Concavity in a coupling for the quantum dimer model on a graph of ten sites and 22 bonds

The bonds ⟨ij⟩ are 1–2, 1–3, 2–3, 2–4, 2–5, 2–6, 3–4, 3–5, 3–6, 3–7, 3–8, 4–5, 4–6, 4–9, 5–6, 5–7, 5–8, 6–7, 6–8, 6–9, 7–10, 8–10. The states are the coverings of all sites by disjoint bonds. Each way of re-pairing two dimers has amplitude −t, and adds v to the energy of the covering that allows it. Bound the lowest eigenvalue E(v) over the whole range given, and at its midpoint the ground-state mean O of dH/dv, which is the number of possible re-pairings.
  (a) t = 1; −2 ≤ v ≤ 0
  (b) t = 1; −6 ≤ v ≤ 0
  (c) t = 3; 0 ≤ v ≤ 2
  (d) t = 1; 1 ≤ v ≤ 3

Bounds are rounded outwards (lower ones down, upper ones up). Percentages come from the rounded numbers as printed.

(a) No off-diagonal element is positive, so by Perron–Frobenius some ground state is nonnegative and has every symmetry. Up to the site permutations (7 8) and (1 9)(2 4)(3 6), the amplitudes (with their weights) are ψ₁ on [1–2 3–4 5–7 6–9 8–10] (4), ψ₂ on [1–2 3–5 4–9 6–7 8–10] (4), ψ₃ on [1–2 3–6 4–9 5–7 8–10] (2), ψ₄ on [1–2 3–7 4–5 6–9 8–10] (4), ψ₅ on [1–3 2–4 5–7 6–9 8–10] (2). The weight w counts the configurations that share an amplitude. H is symmetric for the squared norm Σ wψ², and ⟨H⟩ = Σ wψ(Hψ)/Σ wψ². On the amplitudes, H acts as
  (Hψ)₁ = (−1 + 4v)ψ₁ − ψ₃ − ψ₄ − ψ₅
  (Hψ)₂ = (−2 + 4v)ψ₂ − ψ₃ − ψ₄
  (Hψ)₃ = −2ψ₁ − 2ψ₂ + (−1 + 5v)ψ₃
  (Hψ)₄ = −ψ₁ − ψ₂ + (−1 + 3v)ψ₄
  (Hψ)₅ = −2ψ₁ + (−1 + 3v)ψ₅

For any positive ψ, the lowest level is a weighted average of the entry-by-entry ratios Hψ/ψ, as the overlap of ψ with that nonnegative ground state shows. So the least ratio is a lower bound (Barta). Barta's bound at the two ends:
  at v = −2, ψ = (15, 18, 41, 6, 6) gives Hψ = (−188, −227, −517, −75, −72) and E ≥ −227/18 ≥ −12.62
  at v = 0, ψ = (34, 39, 50, 25, 24) gives Hψ = (−133, −153, −196, −98, −92) and E ≥ −51/13 ≥ −3.93
A minimum of linear functions is concave, so in between E lies above the chord through these bounds: E ≥ −3.93 + 4.345v.

The trial state (7, 9, 15, 4, 3) gives
  E ≤ [−812 − 1332 − 1410 − 320 − 102 + (784 + 1296 + 2250 + 192 + 54)v]/(196 + 324 + 450 + 64 + 18) = (−3976 + 4576v)/1052,
so −8.275 ≤ E(−1) ≤ −8.12. The midpoint's ground state is a trial state at both ends, so E(midpoint ± s) ≤ E(midpoint) ± sO. Thus (−3.93 + 8.12) ≤ O ≤ (−8.12 + 12.62), or 4.190 ≤ O ≤ 4.500. Numerically (uncertified) E(−1) ≈ −8.131 and O ≈ 4.349, so the range is 7.1% of |O|.

(b) Now
  (Hψ)₁ = (−1 + 4v)ψ₁ − ψ₃ − ψ₄ − ψ₅
  (Hψ)₂ = (−2 + 4v)ψ₂ − ψ₃ − ψ₄
  (Hψ)₃ = −2ψ₁ − 2ψ₂ + (−1 + 5v)ψ₃
  (Hψ)₄ = −ψ₁ − ψ₂ + (−1 + 3v)ψ₄
  (Hψ)₅ = −2ψ₁ + (−1 + 3v)ψ₅

Barta's bound at the two ends:
  at v = −6, ψ = (8, 9, 49, 2, 2) gives Hψ = (−253, −285, −1553, −55, −54) and E ≥ −1553/49 ≥ −31.70
  at v = 0, ψ = (34, 39, 50, 25, 24) gives Hψ = (−133, −153, −196, −98, −92) and E ≥ −51/13 ≥ −3.93
The chord gives E ≥ −3.932 + 4.628v, with its left end kept and its slope rounded down.

The trial state (4, 5, 15, 1, 1) gives
  E ≤ [−336 − 520 − 990 − 40 − 18 + (256 + 400 + 2250 + 12 + 6)v]/(64 + 100 + 450 + 4 + 2) = (−1904 + 2924v)/620,
so −17.816 ≤ E(−3) ≤ −17.21. The ends then give (−3.93 + 17.21)/3 ≤ O ≤ (−17.21 + 31.7)/3, or 4.426 ≤ O ≤ 4.830. Numerically E(−3) ≈ −17.223 and O ≈ 4.701, so the range is 8.6% of |O|.

(c) Now
  (Hψ)₁ = (−3 + 4v)ψ₁ − 3ψ₃ − 3ψ₄ − 3ψ₅
  (Hψ)₂ = (−6 + 4v)ψ₂ − 3ψ₃ − 3ψ₄
  (Hψ)₃ = −6ψ₁ − 6ψ₂ + (−3 + 5v)ψ₃
  (Hψ)₄ = −3ψ₁ − 3ψ₂ + (−3 + 3v)ψ₄
  (Hψ)₅ = −6ψ₁ + (−3 + 3v)ψ₅

Barta's bound at the two ends:
  at v = 0, ψ = (34, 39, 50, 25, 24) gives Hψ = (−399, −459, −588, −294, −276) and E ≥ −153/13 ≥ −11.77
  at v = 2, ψ = (33, 35, 38, 30, 29) gives Hψ = (−126, −134, −142, −114, −111) and E ≥ −134/35 ≥ −3.83
The chord gives E ≥ −11.77 + 3.97v.

The trial state (10, 11, 13, 8, 8) gives
  E ≤ [−4680 − 5676 − 4290 − 2784 − 1344 + (1600 + 1936 + 1690 + 768 + 384)v]/(400 + 484 + 338 + 256 + 128) = (−18774 + 6378v)/1606,
so −7.800 ≤ E(1) ≤ −7.71. The ends then give (−3.83 + 7.71) ≤ O ≤ (−7.71 + 11.77), or 3.880 ≤ O ≤ 4.060. Numerically E(1) ≈ −7.720 and O ≈ 3.969, so the range is 4.5% of |O|.

(d) Now
  (Hψ)₁ = (−1 + 4v)ψ₁ − ψ₃ − ψ₄ − ψ₅
  (Hψ)₂ = (−2 + 4v)ψ₂ − ψ₃ − ψ₄
  (Hψ)₃ = −2ψ₁ − 2ψ₂ + (−1 + 5v)ψ₃
  (Hψ)₄ = −ψ₁ − ψ₂ + (−1 + 3v)ψ₄
  (Hψ)₅ = −2ψ₁ + (−1 + 3v)ψ₅

Barta's bound at the two ends:
  at v = 1, ψ = (1, 1, 1, 1, 1) gives Hψ = (0, 0, 0, 0, 0) and E ≥ 0
  at v = 3, ψ = (29, 20, 14, 47, 56) gives Hψ = (202, 139, 98, 327, 390) and E ≥ 6.95
The chord gives E ≥ −3.475 + 3.475v.

The trial state (10, 8, 7, 13, 14) gives
  E ≤ [−1760 − 1152 − 602 − 1612 − 952 + (1600 + 1024 + 490 + 2028 + 1176)v]/(400 + 256 + 98 + 676 + 392) = (−6078 + 6318v)/1822,
so 3.475 ≤ E(2) ≤ 3.6. The ends then give (6.95 − 3.6) ≤ O ≤ (3.6), or 3.350 ≤ O ≤ 3.600. Numerically E(2) ≈ 3.598 and O ≈ 3.462, so the range is 7.2% of |O|.